What an optimal P, Q and G certificate looks like

Example 1: the radical CBrO (SMILES O=[C]Br) with its C–Br bond stretched to 2.50 Å, in 6-31G*

The radical CBrO (SMILES O=[C]Br), with its C–Br bond stretched from 1.88 to 2.50 Å. Its nuclei are fixed at these points, in Å:
O −0.111 −2.522 0
C 0.563 −1.572 0
Br −0.071 0.846 0
We keep 17 electrons in 44 localized ROHF/6-31G* orbitals of the doublet, and freeze 32 core electrons. Filled in Hartree–Fock: 1 = sp(O), 2 = σ(O–C), 3 = π(O–C), 4 = πz(O–C), 5 = sp(C), 6 = s(Br), 7 = p(Br), 8 = pz(Br). Half filled: 9 = p′(Br). Empty: 10 = σ*(O–C), 11 = π*(O–C), 12 = πz*(O–C). Outer (empty, and beyond the valence shells): 13–21 = s, px, py, pz, dxy, dyz, dz², dxz, dx²−y² on O; 22–30 = s, px, py, pz, dxy, dyz, dz², dxz, dx²−y² on C; 31–44 = s, px, py, pz, dxy, dyz, dz², dxz, dx²−y², dxy′, dyz′, dz²′, dxz′, dx²−y²′ on Br.

H is the Hamiltonian in these orbitals, defined by its integrals rounded to doubles, and E₀ is its lowest doublet energy, in this finite basis and not the continuum. Energies are in millihartree, measured from the Hartree–Fock energy, rounded to −2684.79635 hartree. Hartree–Fock means the solution that our iterations reach, which need not be the lowest. Bounds are proved, rounding errors included, and other numbers are only computed. The bounds are rounded outwards, and the windows between them come from the printed numbers. A solve can stop short of its optimum, usually by under 0.1 millihartree, so two solves of the same program can differ slightly.

A lower bound L comes from a semidefinite program that writes H − L as a sum of squares, plus terms that vanish at this electron number and spin. The P, Q and G conditions supply the squares O†O in which O is a sum of terms a_p a_q (P), of terms a†_p a†_q (Q), or of terms a†_p a_q and a constant (G). We take the state with S_z = S.

An upper bound comes from a trial state, for which we try two or more choices of orbitals and starting point, suggested by a rough solve of a larger program that also has squares of cubic operators, and keep the most promising. Apart from the bound, we compute the state's second-order perturbation correction, from a random sample of its terms if there are too many to sum.

A selected-CI trial state of about 1 million determinants in localized orbitals gives E₀ ≤ −411.4, and second-order perturbation theory would lower its energy by 10.0. P, Q and G give E₀ ≥ −550.9, so the window between the bounds is 139.5 wide.

Each condition splits into blocks by the spin of O. Orbitals are numbered as above, with their spins. Every term of G has its Hartree–Fock mean subtracted. A block's weight is the sum of its squared coefficients, its rank counts its orthogonal squares that weigh over 1 millihartree, and its slack is the mean of its squares in the trial state. The slacks add up to the window, apart from rounding.
block | rank | weight | slack
same-spin P | 968 | 110000 | 11.71
opposite-spin P | 1114 | 120000 | 28.13
same-spin Q | 5 | 200 | 1.25
opposite-spin Q | 28 | 2500 | 10.29
spin-conserving G | 490 | 100000 | 71.54
spin-flip G | 361 | 31000 | 16.50

Let Z be a block's Gram matrix, so that its squares sum to Σ Z_AB A†B over its terms A and B. A term's weight is Z_AA. Completing the square on A splits off Z_AA O†O, with O = Σ_B (Z_AB/Z_AA) B. The bound is tight only if O nearly annihilates the ground state. If Hartree–Fock dominates that state, O is built mostly of terms that annihilate Hartree–Fock, and uses the other terms X to cancel what correlation leaves. If X is nearly orthogonal to the rest of those, its best coefficient is about −Σ_B c_B ⟨X†B⟩/⟨X†X⟩, where the c_B are the coefficients of the terms that annihilate Hartree–Fock. Below, means are in the trial state, in thousandths.

Same-spin P. Here are some of its heaviest terms.
term | orbitals | weight
a42↑ a8↑ | outer dz²′(Br) and pz(Br) | 1000
a41↑ a8↑ | outer dyz′(Br) and pz(Br) | 960
a42↓ a8↓ | outer dz²′(Br) and pz(Br) | 950
a40↑ a7↑ | outer dxy′(Br) and p(Br) | 910
a43↑ a8↑ | outer dxz′(Br) and pz(Br) | 900
a43↓ a8↓ | outer dxz′(Br) and pz(Br) | 880
a44↑ a7↑ | outer dx²−y²′(Br) and p(Br) | 870
a41↓ a8↓ | outer dyz′(Br) and pz(Br) | 870

Complete the square on a42↑ a8↑. Its largest terms are these.
term B | orbitals | coefficient | ⟨B†B⟩
a42↑ a8↑ | outer dz²′(Br) and pz(Br) | 1.00 | 0.13
a41↑ a9↑ | outer dyz′(Br) and p′(Br) | −0.27 | 0.29
a43↑ a7↑ | outer dxz′(Br) and p(Br) | −0.23 | 0.21
a37↑ a8↑ | outer dz²(Br) and pz(Br) | −0.17 | 1.9
a43↑ a9↑ | outer dxz′(Br) and p′(Br) | 0.13 | 0.31
a41↑ a7↑ | outer dyz′(Br) and p(Br) | −0.12 | 0.36
a31↑ a8↑ | outer s(Br) and pz(Br) | 0.10 | 2.0
With only the terms that annihilate Hartree–Fock, ⟨O†O⟩ would be 0.02. With all its terms it is 0.02.

Complete the square on a44↑ a7↑. Its largest terms are these.
term B | orbitals | coefficient | ⟨B†B⟩
a44↑ a7↑ | outer dx²−y²′(Br) and p(Br) | 1.00 | 0.20
a40↑ a9↑ | outer dxy′(Br) and p′(Br) | −0.51 | 0.24
a42↑ a9↑ | outer dz²′(Br) and p′(Br) | 0.21 | 0.29
a42↑ a7↑ | outer dz²′(Br) and p(Br) | −0.19 | 0.31
a39↑ a7↑ | outer dx²−y²(Br) and p(Br) | −0.17 | 3.0
a40↑ a5↑ | outer dxy′(Br) and sp(C) | 0.09 | 0.44
a35↑ a9↑ | outer dxy(Br) and p′(Br) | 0.07 | 4.1
With only the terms that annihilate Hartree–Fock, ⟨O†O⟩ would be 0.02. With all its terms it is 0.02.

Opposite-spin P. Here are some of its heaviest terms.
term | orbitals | weight
a41↑ a41↓ | outer dyz′(Br) | 900
a44↑ a44↓ | outer dx²−y²′(Br) | 880
a40↑ a40↓ | outer dxy′(Br) | 880
a43↑ a43↓ | outer dxz′(Br) | 860
a42↑ a42↓ | outer dz²′(Br) | 850
a44↑ a40↓ | outer dx²−y²′(Br) and outer dxy′(Br) | 700
a40↑ a44↓ | outer dxy′(Br) and outer dx²−y²′(Br) | 700
a41↑ a42↓ | outer dyz′(Br) and outer dz²′(Br) | 690

Complete the square on a41↑ a41↓. The largest term of O that doesn't annihilate Hartree–Fock is X = a6↑ a6↓, for s(Br), with ⟨X†X⟩ = 982. The largest that do are these.
term B | orbitals | coefficient | ⟨B†B⟩ | ⟨X†B⟩
a41↑ a41↓ | outer dyz′(Br) | 1.00 | 0.016 | −2
a42↑ a42↓ | outer dz²′(Br) | 0.11 | 0.020 | −2
a40↑ a40↓ | outer dxy′(Br) | 0.09 | 0.015 | −2
a44↑ a44↓ | outer dx²−y²′(Br) | 0.09 | 0.015 | −2
a43↑ a43↓ | outer dxz′(Br) | 0.09 | 0.020 | −2
a31↑ a44↓ | outer s(Br) and outer dx²−y²′(Br) | −0.05 | 0.0037 | 0
a36↑ a36↓ | outer dyz(Br) | 0.04 | 1.7 | −15
a44↑ a31↓ | outer dx²−y²′(Br) and outer s(Br) | −0.04 | 0.0037 | 0
These suggest −(−1.00·2 − 0.11·2 − 0.09·2 − 0.09·2 − 0.09·2 − 0.04·15)/982 = 0.003 for the coefficient of X, and the certificate has 0.013.
With only the terms that annihilate Hartree–Fock, ⟨O†O⟩ would be 0.10. With all its terms it is 0.08.

Complete the square on a44↑ a44↓. The largest term of O that doesn't annihilate Hartree–Fock is X = a6↑ a6↓, for s(Br), with ⟨X†X⟩ = 982. The largest that do are these.
term B | orbitals | coefficient | ⟨B†B⟩ | ⟨X†B⟩
a44↑ a44↓ | outer dx²−y²′(Br) | 1.00 | 0.015 | −2
a40↑ a40↓ | outer dxy′(Br) | 0.15 | 0.015 | −2
a43↑ a43↓ | outer dxz′(Br) | 0.09 | 0.020 | −2
a41↑ a41↓ | outer dyz′(Br) | 0.09 | 0.016 | −2
a42↑ a42↓ | outer dz²′(Br) | 0.09 | 0.020 | −2
a31↑ a42↓ | outer s(Br) and outer dz²′(Br) | −0.06 | 0.0037 | 0
These suggest −(−1.00·2 − 0.15·2 − 0.09·2 − 0.09·2 − 0.09·2)/982 = 0.003 for the coefficient of X, and the certificate has 0.013.
With only the terms that annihilate Hartree–Fock, ⟨O†O⟩ would be 0.10. With all its terms it is 0.08.

Same-spin Q. Here are some of its heaviest terms.
term | orbitals | weight
a†12↑ a†4↑ | πz*(O–C) and πz(O–C) | 35
a†11↑ a†3↑ | π*(O–C) and π(O–C) | 28
a†8↓ a†7↓ | pz(Br) and p(Br) | 25
a†10↑ a†2↑ | σ*(O–C) and σ(O–C) | 25
a†12↓ a†4↓ | πz*(O–C) and πz(O–C) | 17
a†10↓ a†2↓ | σ*(O–C) and σ(O–C) | 17
a†9↓ a†5↓ | p′(Br) and sp(C) | 15
a†11↓ a†3↓ | π*(O–C) and π(O–C) | 14

Complete the square on a†12↑ a†4↑. The largest term of O that doesn't annihilate Hartree–Fock is X = a†16↑ a†12↑, for outer pz(O) and πz*(O–C), with ⟨X†X⟩ = 961. The largest that do are these.
term B | orbitals | coefficient | ⟨B†B⟩ | ⟨X†B⟩
a†12↑ a†4↑ | πz*(O–C) and πz(O–C) | 1.00 | 9.7 | −13
a†11↑ a†3↑ | π*(O–C) and π(O–C) | 0.90 | 9.6 | 0
a†10↑ a†2↑ | σ*(O–C) and σ(O–C) | 0.84 | 4.4 | 0
a†16↑ a†4↑ | outer pz(O) and πz(O–C) | −0.14 | 31.1 | 30
a†15↑ a†1↑ | outer py(O) and sp(O) | 0.11 | 10.4 | 0
a†14↑ a†3↑ | outer px(O) and π(O–C) | −0.11 | 29.4 | 0
These suggest −(−1.00·13 − 0.14·30)/961 = 0.018 for the coefficient of X, and the certificate has 0.021.
With only the terms that annihilate Hartree–Fock, ⟨O†O⟩ would be 15.6. With all its terms it is 15.0.

Opposite-spin Q. Here are some of its heaviest terms.
term | orbitals | weight
a†2↑ a†2↓ | σ(O–C) | 280
a†1↑ a†1↓ | sp(O) | 260
a†6↑ a†6↓ | s(Br) | 180
a†6↑ a†7↓ | s(Br) and p(Br) | 100
a†6↑ a†8↓ | s(Br) and pz(Br) | 99
a†4↑ a†4↓ | πz(O–C) | 96
a†5↑ a†5↓ | sp(C) | 89
a†8↑ a†8↓ | pz(Br) | 84

Complete the square on a†2↑ a†2↓. The largest term of O that doesn't annihilate Hartree–Fock is X = a†10↑ a†10↓, for σ*(O–C), with ⟨X†X⟩ = 980. The largest that do are these.
term B | orbitals | coefficient | ⟨B†B⟩ | ⟨X†B⟩
a†2↑ a†2↓ | σ(O–C) | 1.00 | 3.0 | −39
a†3↑ a†3↓ | π(O–C) | 0.19 | 13.2 | −13
a†4↑ a†4↓ | πz(O–C) | 0.19 | 14.2 | −13
a†1↑ a†1↓ | sp(O) | 0.15 | 5.0 | −9
a†5↑ a†2↓ | sp(C) and σ(O–C) | −0.05 | 0.67 | 8
a†9↑ a†2↓ | p′(Br) and σ(O–C) | −0.05 | 0.39 | 4
These suggest −(−1.00·39 − 0.19·13 − 0.19·13 − 0.15·9 − 0.05·8 − 0.05·4)/980 = 0.047 for the coefficient of X, and the certificate has 0.066.
With only the terms that annihilate Hartree–Fock, ⟨O†O⟩ would be 7.0. With all its terms it is 3.4.

Spin-conserving G. Here are some of its heaviest terms.
term | orbitals | weight
a†8↑ a42↑ | outer dz²′(Br) → pz(Br) | 910
a†8↑ a41↑ | outer dyz′(Br) → pz(Br) | 850
a†8↓ a42↓ | outer dz²′(Br) → pz(Br) | 820
a†7↑ a40↑ | outer dxy′(Br) → p(Br) | 800
a†8↑ a43↑ | outer dxz′(Br) → pz(Br) | 800
a†7↑ a44↑ | outer dx²−y²′(Br) → p(Br) | 770
a†8↓ a43↓ | outer dxz′(Br) → pz(Br) | 760
a†6↓ a40↓ | outer dxy′(Br) → s(Br) | 750

Complete the square on a†8↑ a42↑. The largest term of O that doesn't annihilate Hartree–Fock is X = a†34↓ a6↓, for s(Br) → outer pz(Br), with ⟨X†X⟩ = 984. The largest that do are these.
term B | orbitals | coefficient | ⟨B†B⟩ | ⟨X†B⟩
a†8↑ a42↑ | outer dz²′(Br) → pz(Br) | 1.00 | 0.26 | −5
a†7↑ a43↑ | outer dxz′(Br) → p(Br) | 0.49 | 0.16 | −4
a†8↓ a42↓ | outer dz²′(Br) → pz(Br) | 0.49 | 0.24 | −2
a†9↑ a41↑ | outer dyz′(Br) → p′(Br) | 0.47 | 0.14 | −4
a†7↑ a41↑ | outer dyz′(Br) → p(Br) | 0.25 | 0.067 | −2
a†9↑ a43↑ | outer dxz′(Br) → p′(Br) | −0.25 | 0.066 | 2
a†7↓ a43↓ | outer dxz′(Br) → p(Br) | 0.22 | 0.17 | −2
These suggest −(−1.00·5 − 0.49·4 − 0.49·2 − 0.47·4 − 0.25·2 − 0.25·2 − 0.22·2)/984 = 0.011 for the coefficient of X, and the certificate has 0.011.
With only the terms that annihilate Hartree–Fock, ⟨O†O⟩ would be 0.52. With all its terms it is 0.15.

Complete the square on a†8↑ a43↑. The largest term of O that doesn't annihilate Hartree–Fock is X = a†32↓ a6↓, for s(Br) → outer px(Br), with ⟨X†X⟩ = 984. The largest that do are these.
term B | orbitals | coefficient | ⟨B†B⟩ | ⟨X†B⟩
a†8↑ a43↑ | outer dxz′(Br) → pz(Br) | 1.00 | 0.21 | −4
a†8↓ a43↓ | outer dxz′(Br) → pz(Br) | 0.50 | 0.19 | −2
a†7↑ a44↑ | outer dx²−y²′(Br) → p(Br) | 0.47 | 0.26 | −3
a†9↑ a40↑ | outer dxy′(Br) → p′(Br) | 0.44 | 0.21 | −3
a†7↑ a42↑ | outer dz²′(Br) → p(Br) | −0.32 | 0.082 | 2
These suggest −(−1.00·4 − 0.50·2 − 0.47·3 − 0.44·3 − 0.32·2)/984 = 0.009 for the coefficient of X, and the certificate has 0.011.
With only the terms that annihilate Hartree–Fock, ⟨O†O⟩ would be 0.52. With all its terms it is 0.15.

Spin-flip G. Here are some of its heaviest terms.
term | orbitals | weight
a†8↑ a42↓ | outer dz²′(Br) → pz(Br) | 320
a†6↓ a41↑ | outer dyz′(Br) → s(Br) | 300
a†6↑ a44↓ | outer dx²−y²′(Br) → s(Br) | 290
a†6↓ a44↑ | outer dx²−y²′(Br) → s(Br) | 290
a†6↑ a42↓ | outer dz²′(Br) → s(Br) | 290
a†6↓ a40↑ | outer dxy′(Br) → s(Br) | 280
a†6↑ a43↓ | outer dxz′(Br) → s(Br) | 280
a†6↓ a42↑ | outer dz²′(Br) → s(Br) | 280

Complete the square on a†8↑ a42↓. The largest term of O that doesn't annihilate Hartree–Fock is X = a†34↑ a6↓, for s(Br) → outer pz(Br), with ⟨X†X⟩ = 983. The largest that do are these.
term B | orbitals | coefficient | ⟨B†B⟩ | ⟨X†B⟩
a†8↑ a42↓ | outer dz²′(Br) → pz(Br) | 1.00 | 0.12 | 3
a†7↑ a43↓ | outer dxz′(Br) → p(Br) | 0.57 | 0.084 | 2
a†9↑ a41↓ | outer dyz′(Br) → p′(Br) | 0.49 | 0.046 | 2
a†7↑ a41↓ | outer dyz′(Br) → p(Br) | 0.29 | 0.043 | 1
a†9↑ a43↓ | outer dxz′(Br) → p′(Br) | −0.27 | 0.057 | −1
a†8↑ a37↓ | outer dz²(Br) → pz(Br) | −0.19 | 2.1 | 5
a†8↑ a31↓ | outer s(Br) → pz(Br) | 0.14 | 0.68 | 19
a†34↑ a42↓ | outer dz²′(Br) → outer pz(Br) | 0.13 | 0.29 | −2
These suggest −(1.00·3 + 0.57·2 + 0.49·2 + 0.29·1 + 0.27·1 − 0.19·5 + 0.14·19 − 0.13·2)/983 = −0.007 for the coefficient of X, and the certificate has −0.011.
With only the terms that annihilate Hartree–Fock, ⟨O†O⟩ would be 0.14. With all its terms it is 0.05.

Complete the square on a†6↑ a43↓. The largest term of O that doesn't annihilate Hartree–Fock is X = a†38↑ a6↓, for s(Br) → outer dxz(Br), with ⟨X†X⟩ = 982. The largest that do are these.
term B | orbitals | coefficient | ⟨B†B⟩ | ⟨X†B⟩
a†6↑ a43↓ | outer dxz′(Br) → s(Br) | 1.00 | 0.053 | 4
a†6↑ a38↓ | outer dxz(Br) → s(Br) | −0.14 | 0.46 | 14
a†31↑ a43↓ | outer dxz′(Br) → outer s(Br) | −0.13 | 0.34 | 0
a†9↑ a43↓ | outer dxz′(Br) → p′(Br) | −0.12 | 0.057 | 0
a†8↑ a32↓ | outer px(Br) → pz(Br) | 0.11 | 0.69 | 11
a†7↑ a34↓ | outer pz(Br) → p(Br) | 0.10 | 0.80 | 10
a†36↑ a40↓ | outer dxy′(Br) → outer dyz(Br) | 0.07 | 0.20 | 0
a†38↑ a44↓ | outer dx²−y²′(Br) → outer dxz(Br) | 0.06 | 0.20 | −2
These suggest −(1.00·4 − 0.14·14 + 0.11·11 + 0.10·10 − 0.06·2)/982 = −0.004 for the coefficient of X, and the certificate has −0.008.
With only the terms that annihilate Hartree–Fock, ⟨O†O⟩ would be 0.09. With all its terms it is 0.04.

Example 2: the radical cation of glycolic acid with its C3–O5 bond stretched to 2.95 Å, in the valence orbitals of 6-31G

The definitions and methods carry over from above, with every symbol now referring to this example.

C₂H₄O₃⁺, the radical cation of glycolic acid (SMILES OCC(=O)O, with its heavy atoms numbered from the left), with its C3–O5 bond stretched from 1.27 to 2.95 Å. Its nuclei are fixed at these points, in Å:
O1 −0.254 −0.281 −2.109
C2 0.303 0.366 −1.104
C3 0.071 −0.431 0.394
O4 0.099 −1.603 0.347
O5 −0.259 1.667 2.441
H6 0.269 −0.995 −2.523
H7 −0.218 1.317 −0.927
H8 1.402 0.436 −1.093
H9 −0.385 1.371 3.369
We keep 29 electrons in 24 localized ROHF/6-31G valence orbitals of the doublet, freeze 10 core electrons and leave out everything beyond the span of the intrinsic atomic orbitals (built on a minimal ANO-RCC basis). Filled in Hartree–Fock: 1 = sp(O1), 2 = p(O1), 3 = σ(O1–C2), 4 = σ(O1–H6), 5 = σ(C2–C3), 6 = σ(C2–H7), 7 = σ(C2–H8), 8 = σ(C3–O4), 9 = π(C3–O4), 10 = π′(C3–O4), 11 = sp(O4), 12 = sp(O5), 13 = p(O5), 14 = σ(O5–H9). Half filled: 15 = p′(O5). Empty: 16 = σ*(O1–C2), 17 = σ*(O1–H6), 18 = σ*(C2–C3), 19 = σ*(C2–H7), 20 = σ*(C2–H8), 21 = σ*(C3–O4), 22 = π*(C3–O4), 23 = π*′(C3–O4), 24 = σ*(O5–H9).

Energies are in millihartree, measured from the Hartree–Fock energy, rounded to −302.07561 hartree.

A selected-CI trial state of about 1 million determinants in localized orbitals gives E₀ ≤ −298.9, and second-order perturbation theory would lower its energy by 1.0. P, Q and G give E₀ ≥ −391.4, so the window between the bounds is 92.5 wide.

block | rank | weight | slack
same-spin P | 16 | 1000 | 1.76
opposite-spin P | 30 | 2200 | 5.55
same-spin Q | 90 | 4100 | 3.77
opposite-spin Q | 130 | 10000 | 12.75
spin-conserving G | 185 | 26000 | 58.13
spin-flip G | 129 | 6300 | 10.37

Same-spin P. Here are some of its heaviest terms.
term | orbitals | weight
a19↓ a6↓ | σ*(C2–H7) and σ(C2–H7) | 210
a19↑ a6↑ | σ*(C2–H7) and σ(C2–H7) | 200
a20↓ a7↓ | σ*(C2–H8) and σ(C2–H8) | 190
a20↑ a7↑ | σ*(C2–H8) and σ(C2–H8) | 180
a16↓ a3↓ | σ*(O1–C2) and σ(O1–C2) | 21
a16↑ a3↑ | σ*(O1–C2) and σ(O1–C2) | 19
a18↓ a5↓ | σ*(C2–C3) and σ(C2–C3) | 14
a21↑ a8↑ | σ*(C3–O4) and σ(C3–O4) | 13

Complete the square on a19↓ a6↓. Its largest terms are these.
term B | orbitals | coefficient | ⟨B†B⟩
a19↓ a6↓ | σ*(C2–H7) and σ(C2–H7) | 1.00 | 1.3
a20↓ a7↓ | σ*(C2–H8) and σ(C2–H8) | 0.20 | 1.9
a16↓ a3↓ | σ*(O1–C2) and σ(O1–C2) | −0.13 | 4.2
a19↓ a7↓ | σ*(C2–H7) and σ(C2–H8) | −0.11 | 10.7
a19↓ a5↓ | σ*(C2–H7) and σ(C2–C3) | −0.10 | 10.6
a19↓ a1↓ | σ*(C2–H7) and sp(O1) | −0.08 | 10.9
a19↓ a3↓ | σ*(C2–H7) and σ(O1–C2) | −0.07 | 10.8
a18↓ a5↓ | σ*(C2–C3) and σ(C2–C3) | 0.07 | 16.1
With only the terms that annihilate Hartree–Fock, ⟨O†O⟩ would be 1.2. With all its terms it is 1.3.

Complete the square on a20↑ a7↑. The largest term of O that doesn't annihilate Hartree–Fock is X = a7↑ a1↑, for σ(C2–H8) and sp(O1), with ⟨X†X⟩ = 984. The largest that do are these.
term B | orbitals | coefficient | ⟨B†B⟩ | ⟨X†B⟩
a20↑ a7↑ | σ*(C2–H8) and σ(C2–H8) | 1.00 | 1.9 | 3
a19↑ a6↑ | σ*(C2–H7) and σ(C2–H7) | 0.22 | 1.3 | 0
a20↑ a3↑ | σ*(C2–H8) and σ(O1–C2) | −0.14 | 11.1 | 0
a20↑ a6↑ | σ*(C2–H8) and σ(C2–H7) | −0.12 | 11.0 | 0
a20↑ a5↑ | σ*(C2–H8) and σ(C2–C3) | −0.12 | 10.9 | 0
These suggest −(1.00·3)/984 = −0.003 for the coefficient of X, and the certificate has −0.008.
With only the terms that annihilate Hartree–Fock, ⟨O†O⟩ would be 1.6. With all its terms it is 1.7.

Opposite-spin P. Here are some of its heaviest terms.
term | orbitals | weight
a24↑ a24↓ | σ*(O5–H9) | 390
a21↑ a21↓ | σ*(C3–O4) | 130
a6↑ a19↓ | σ(C2–H7) and σ*(C2–H7) | 130
a19↑ a6↓ | σ*(C2–H7) and σ(C2–H7) | 130
a7↑ a20↓ | σ(C2–H8) and σ*(C2–H8) | 120
a20↑ a7↓ | σ*(C2–H8) and σ(C2–H8) | 110
a19↑ a19↓ | σ*(C2–H7) | 110
a20↑ a20↓ | σ*(C2–H8) | 110

Complete the square on a24↑ a24↓. The largest term of O that doesn't annihilate Hartree–Fock is X = a14↑ a14↓, for σ(O5–H9), with ⟨X†X⟩ = 987. The largest that do are these.
term B | orbitals | coefficient | ⟨B†B⟩ | ⟨X†B⟩
a24↑ a24↓ | σ*(O5–H9) | 1.00 | 11.5 | −96
a24↑ a14↓ | σ*(O5–H9) and σ(O5–H9) | −0.24 | 1.6 | 8
a14↑ a24↓ | σ(O5–H9) and σ*(O5–H9) | −0.08 | 2.2 | −26
a24↑ a12↓ | σ*(O5–H9) and sp(O5) | 0.07 | 11.8 | 0
a15↑ a15↓ | p′(O5) | 0.04 | 0.41 | 0
These suggest −(−1.00·96 − 0.24·8 + 0.08·26)/987 = 0.097 for the coefficient of X, and the certificate has 0.104.
With only the terms that annihilate Hartree–Fock, ⟨O†O⟩ would be 11.4. With all its terms it is 0.72.

Complete the square on a21↑ a21↓. The largest term of O that doesn't annihilate Hartree–Fock is X = a5↑ a5↓, for σ(C2–C3), with ⟨X†X⟩ = 965. The largest that do are these.
term B | orbitals | coefficient | ⟨B†B⟩ | ⟨X†B⟩
a21↑ a21↓ | σ*(C3–O4) | 1.00 | 3.4 | −14
a23↑ a23↓ | π*′(C3–O4) | 0.48 | 19.7 | −51
a22↑ a22↓ | π*(C3–O4) | 0.43 | 23.7 | −53
a22↑ a18↓ | π*(C3–O4) and σ*(C2–C3) | 0.11 | 5.0 | 22
a18↑ a22↓ | σ*(C2–C3) and π*(C3–O4) | 0.11 | 5.0 | 22
a18↑ a18↓ | σ*(C2–C3) | 0.09 | 10.2 | −69
These suggest −(−1.00·14 − 0.48·51 − 0.43·53 + 0.11·22 + 0.11·22 − 0.09·69)/965 = 0.065 for the coefficient of X, and the certificate has 0.140.
With only the terms that annihilate Hartree–Fock, ⟨O†O⟩ would be 20.3. With all its terms it is 7.0.

Same-spin Q. Here are some of its heaviest terms.
term | orbitals | weight
a†21↓ a†8↓ | σ*(C3–O4) and σ(C3–O4) | 250
a†21↑ a†8↑ | σ*(C3–O4) and σ(C3–O4) | 240
a†16↑ a†3↑ | σ*(O1–C2) and σ(O1–C2) | 150
a†16↓ a†3↓ | σ*(O1–C2) and σ(O1–C2) | 150
a†15↓ a†12↓ | p′(O5) and sp(O5) | 130
a†17↓ a†4↓ | σ*(O1–H6) and σ(O1–H6) | 130
a†2↑ a†1↑ | p(O1) and sp(O1) | 120
a†17↑ a†4↑ | σ*(O1–H6) and σ(O1–H6) | 120

Complete the square on a†21↓ a†8↓. The largest term of O that doesn't annihilate Hartree–Fock is X = a†22↓ a†21↓, for π*(C3–O4) and σ*(C3–O4), with ⟨X†X⟩ = 945. The largest that do are these.
term B | orbitals | coefficient | ⟨B†B⟩ | ⟨X†B⟩
a†21↓ a†8↓ | σ*(C3–O4) and σ(C3–O4) | 1.00 | 1.2 | −6
a†23↓ a†10↓ | π*′(C3–O4) and π′(C3–O4) | 0.46 | 2.6 | 0
a†22↓ a†9↓ | π*(C3–O4) and π(C3–O4) | 0.41 | 4.4 | 3
a†21↓ a†11↓ | σ*(C3–O4) and sp(O4) | 0.31 | 1.4 | 3
a†18↓ a†5↓ | σ*(C2–C3) and σ(C2–C3) | −0.14 | 12.8 | 0
a†22↓ a†11↓ | π*(C3–O4) and sp(O4) | 0.09 | 1.7 | −2
a†21↓ a†5↓ | σ*(C3–O4) and σ(C2–C3) | 0.09 | 22.8 | 0
These suggest −(−1.00·6 + 0.41·3 + 0.31·3 − 0.09·2)/945 = 0.004 for the coefficient of X, and the certificate has 0.006.
With only the terms that annihilate Hartree–Fock, ⟨O†O⟩ would be 0.90. With all its terms it is 0.90.

Opposite-spin Q. Here are some of its heaviest terms.
term | orbitals | weight
a†11↑ a†11↓ | sp(O4) | 610
a†12↑ a†12↓ | sp(O5) | 490
a†1↑ a†1↓ | sp(O1) | 440
a†7↑ a†7↓ | σ(C2–H8) | 240
a†2↑ a†2↓ | p(O1) | 230
a†6↑ a†6↓ | σ(C2–H7) | 230
a†13↑ a†12↓ | p(O5) and sp(O5) | 230
a†15↑ a†12↓ | p′(O5) and sp(O5) | 220

Complete the square on a†11↑ a†11↓. The largest term of O that doesn't annihilate Hartree–Fock is X = a†22↑ a†22↓, for π*(C3–O4), with ⟨X†X⟩ = 933. The largest that do are these.
term B | orbitals | coefficient | ⟨B†B⟩ | ⟨X†B⟩
a†11↑ a†11↓ | sp(O4) | 1.00 | 1.2 | −21
a†11↑ a†8↓ | sp(O4) and σ(C3–O4) | 0.18 | 0.16 | 1
a†8↑ a†11↓ | σ(C3–O4) and sp(O4) | 0.18 | 0.16 | 1
a†10↑ a†10↓ | π′(C3–O4) | 0.13 | 15.5 | −10
a†9↑ a†9↓ | π(C3–O4) | 0.12 | 19.4 | −121
a†11↑ a†5↓ | sp(O4) and σ(C2–C3) | −0.09 | 0.38 | 8
These suggest −(−1.00·21 + 0.18·1 + 0.18·1 − 0.13·10 − 0.12·121 − 0.09·8)/933 = 0.040 for the coefficient of X, and the certificate has 0.057.
With only the terms that annihilate Hartree–Fock, ⟨O†O⟩ would be 3.5. With all its terms it is 0.71.

Spin-conserving G. Here are some of its heaviest terms.
term | orbitals | weight
a†8↑ a21↑ | σ*(C3–O4) → σ(C3–O4) | 590
a†8↓ a21↓ | σ*(C3–O4) → σ(C3–O4) | 580
a†4↑ a17↑ | σ*(O1–H6) → σ(O1–H6) | 570
a†4↓ a17↓ | σ*(O1–H6) → σ(O1–H6) | 560
a†3↑ a16↑ | σ*(O1–C2) → σ(O1–C2) | 510
a†3↓ a16↓ | σ*(O1–C2) → σ(O1–C2) | 510
a†24↑ a24↑ | σ*(O5–H9) | 510
a†14↓ a14↓ | σ(O5–H9) | 480

Complete the square on a†8↑ a21↑. The largest term of O that doesn't annihilate Hartree–Fock is X = a†22↓ a9↓, for π(C3–O4) → π*(C3–O4), with ⟨X†X⟩ = 950. The largest that do are these.
term B | orbitals | coefficient | ⟨B†B⟩ | ⟨X†B⟩
a†8↑ a21↑ | σ*(C3–O4) → σ(C3–O4) | 1.00 | 7.8 | −42
a†8↓ a21↓ | σ*(C3–O4) → σ(C3–O4) | 0.69 | 7.8 | −26
a†9↑ a22↑ | π*(C3–O4) → π(C3–O4) | 0.27 | 33.1 | −121
a†10↑ a23↑ | π*′(C3–O4) → π′(C3–O4) | 0.26 | 32.1 | −79
a†9↓ a22↓ | π*(C3–O4) → π(C3–O4) | 0.22 | 33.2 | 0
These suggest −(−1.00·42 − 0.69·26 − 0.27·121 − 0.26·79)/950 = 0.119 for the coefficient of X, and the certificate has 0.144.
With only the terms that annihilate Hartree–Fock, ⟨O†O⟩ would be 75.2. With all its terms it is 2.4.

Complete the square on a†24↑ a24↑. The largest term of O that doesn't annihilate Hartree–Fock is X = a†24↑ a14↑, for σ(O5–H9) → σ*(O5–H9), with ⟨X†X⟩ = 987. The largest that do are these.
term B | orbitals | coefficient | ⟨B†B⟩ | ⟨X†B⟩
a†24↑ a24↑ | σ*(O5–H9) | 1.00 | 13.0 | 10
a†14↓ a14↓ | σ(O5–H9) | 0.83 | 12.2 | −3
a†14↑ a14↑ | σ(O5–H9) | 0.77 | 10.3 | −10
a†24↓ a24↓ | σ*(O5–H9) | 0.46 | 12.4 | 3
a†12↑ a12↑ | sp(O5) | 0.46 | 1.4 | 0
These suggest −(1.00·10 − 0.83·3 − 0.77·10 + 0.46·3)/987 = −0.001 for the coefficient of X, and the certificate has 0.014.
With only the terms that annihilate Hartree–Fock, ⟨O†O⟩ would be 2.0. With all its terms it is 4.0.

Spin-flip G. Here are some of its heaviest terms.
term | orbitals | weight
a†14↓ a24↑ | σ*(O5–H9) → σ(O5–H9) | 470
a†24↑ a24↓ | σ*(O5–H9) | 230
a†4↓ a17↑ | σ*(O1–H6) → σ(O1–H6) | 190
a†4↑ a17↓ | σ*(O1–H6) → σ(O1–H6) | 190
a†8↑ a21↓ | σ*(C3–O4) → σ(C3–O4) | 190
a†8↓ a21↑ | σ*(C3–O4) → σ(C3–O4) | 180
a†12↓ a24↑ | σ*(O5–H9) → sp(O5) | 160
a†14↑ a24↓ | σ*(O5–H9) → σ(O5–H9) | 150

Complete the square on a†14↓ a24↑. The largest term of O that doesn't annihilate Hartree–Fock is X = a†24↓ a14↑, for σ(O5–H9) → σ*(O5–H9), with ⟨X†X⟩ = 988. The largest that do are these.
term B | orbitals | coefficient | ⟨B†B⟩ | ⟨X†B⟩
a†14↓ a24↑ | σ*(O5–H9) → σ(O5–H9) | 1.00 | 11.4 | 96
a†12↓ a24↑ | σ*(O5–H9) → sp(O5) | 0.38 | 1.2 | −26
a†14↓ a14↑ | σ(O5–H9) | 0.09 | 2.7 | 26
a†12↓ a14↑ | σ(O5–H9) → sp(O5) | −0.08 | 0.69 | −1
a†14↓ a12↑ | sp(O5) → σ(O5–H9) | −0.05 | 11.4 | −1
These suggest −(1.00·96 − 0.38·26 + 0.09·26 + 0.08·1 + 0.05·1)/988 = −0.090 for the coefficient of X, and the certificate has −0.091.
With only the terms that annihilate Hartree–Fock, ⟨O†O⟩ would be 9.9. With all its terms it is 0.20.

Complete the square on a†8↓ a21↑. The largest term of O that doesn't annihilate Hartree–Fock is X = a†21↓ a8↑, for σ(C3–O4) → σ*(C3–O4), with ⟨X†X⟩ = 982. The largest that do are these.
term B | orbitals | coefficient | ⟨B†B⟩ | ⟨X†B⟩
a†8↓ a21↑ | σ*(C3–O4) → σ(C3–O4) | 1.00 | 3.1 | 46
a†11↓ a21↑ | σ*(C3–O4) → sp(O4) | 0.17 | 0.32 | −11
a†10↓ a23↑ | π*′(C3–O4) → π′(C3–O4) | 0.16 | 17.2 | 16
a†9↓ a22↑ | π*(C3–O4) → π(C3–O4) | 0.14 | 20.5 | 16
a†21↓ a21↑ | σ*(C3–O4) | −0.13 | 8.4 | −11
a†8↓ a18↑ | σ*(C2–C3) → σ(C3–O4) | −0.09 | 0.51 | −4
These suggest −(1.00·46 − 0.17·11 + 0.16·16 + 0.14·16 + 0.13·11 + 0.09·4)/982 = −0.052 for the coefficient of X, and the certificate has −0.074.
With only the terms that annihilate Hartree–Fock, ⟨O†O⟩ would be 6.0. With all its terms it is 1.6.